Completing the square for H₇⁶⁺ as a centred octahedron

Nucleus 1 (charge 1) is at the origin; nuclei 2–7 (charge 1) are 3 from the origin along ±x, ±y and ±z. They are held fixed. An electron in ℝ³, at distances r₁, …, r₇ from them, has H = −½Δ − 1/r₁ − … − 1/r₇ in atomic units. We bound its ground energy E from below by an inequality that holds point by point.

Bounds are rounded outwards (lower ones down, upper ones up). Gaps, and the percentages of them closed, come from the printed numbers.

For any real vector field F, ‖∇ψ + Fψ‖² ≥ 0 shows that E is at least the infimum of W = V + ½div F − ½|F|², V being H's potential. With unit vectors uᵢ pointing away from the nuclei, div uᵢ = 2/rᵢ. So F = u₁ + u₂ + u₃ + u₄ + u₅ + u₆ + u₇ cancels V exactly, but reaches |F| = 7 far away and proves only E ≥ −24.5.

The point group Oh makes the sites within {2–7} equivalent. The distances are
site | to 1 | to 2 | to 3 | to 4 | to 5 | to 6 | to 7
1 | 0 | 3 | 3 | 3 | 3 | 3 | 3
2 | 3 | 0 | 4.24 | 4.24 | 4.24 | 4.24 | 6

Keep those cusps but let F = Σ fᵢuᵢ weaken with tᵢ = rᵢ/(rᵢ + 3). Then V + ½div F = Σ [(fᵢ − Zᵢ)/rᵢ + ½uᵢ·∇fᵢ], Zᵢ being the charges. Tuning the coefficients, and then searching among round ones nearby, gives
f₁ = 1 − 0.5t₁ + t₁² + 0.5t₁(t₂+t₃+t₄+t₅+t₆+t₇),
f₂ = 1 − 2.5t₂ − 1.5t₂² − 0.5t₂t₁ + 0.5t₂(t₃+t₄+t₅+t₆) + t₂t₇,
and the others by symmetry. Far away every t is 1, so Σ fᵢ = 4.5 + 6×(−0.5) = 1.5 and W = −1.125. At some nearer points, in floating point, with W from the two rounded columns before it:
point | all tᵢ | all fᵢ | V + ½div F | ½F² | W
midway 1–2 | 0.33 0.33 0.53 0.53 0.53 0.53 0.60 | 1.45 0.50 −0.02 −0.02 −0.02 −0.02 −0.31 | −2.195 | 0.186 | −2.381
midway 2–3 | 0.41 0.41 0.41 0.55 0.55 0.61 0.61 | 1.62 0.32 0.32 −0.08 −0.08 −0.32 −0.32 | −2.030 | 0.465 | −2.495
3 beyond 2, seen from the centroid | 0.67 0.50 0.69 0.69 0.69 0.69 0.75 | 2.45 0.27 −0.29 −0.29 −0.29 −0.29 −0.56 | −0.998 | 0.648 | −1.646
At a nucleus W stays finite, but can depend on the direction of approach: −2.50 at 1 and −2.50 ± 0.05 at 2. The lowest value that a search finds is −2.609, at the distances 1.0, 3.7, 2.5, 3.7, 2.5, 3.7, 2.5 from the nuclei. Points prove nothing between them, so interval arithmetic covers space, up to symmetry, with about 9000 boxes, and proves W ≥ −2.61 in all of them and beyond. Hence E ≥ −2.61.

W is concave in the coefficients, so tuning them is a convex problem. The proved floors below come from unrounded coefficients, tuned with a penalty on their size and a margin far away to spare boxes; the last column is the optimum without those, on sample points and uncertified. If ten million boxes give no proof, the penalty is raised, and the table counts only the last try. Gaps are measured from the top of −2.5024 ≤ E ≤ −2.5002, which 20 Sturmian shells give in 0.4 s.
terms in fᵢ | coefficients | E ≥ | gap/(−E) | boxes | time | optimum
tᵢ | 2 | −3.56 | 42% | 1000 | 0.2 s | −3.51
up to tᵢ² | 4 | −2.95 | 18% | 400000 | 0.8 s | −2.93
up to tᵢ⁴ | 8 | −2.63 | 5.2% | 100000 | 0.7 s | −2.61
up to tᵢ², tᵢtⱼ | 8 | −2.572 | 2.9% | 400000 | 2.6 s | −2.518
up to tᵢ³, tᵢtⱼ | 10 | −2.552 | 2.1% | 2000000 | 13 s | −2.514
up to tᵢ⁴, tᵢtⱼ, tᵢ²tⱼ, tᵢtⱼ² | 20 | −2.533 | 1.3% | 2000000 | 12 s | −2.504

From the optimum −2.93, two more powers of tᵢ close 74% of the gap, and the products tᵢtⱼ instead close 96%. Leaving out one product and its symmetric partners lowers the optimum −2.518 to −2.577 for t₁t₂ (3 apart) and −2.532 for t₂t₇ (6 apart), but widens the fourth row's optimal gap by under a fifth for t₂t₃ (4.24 apart).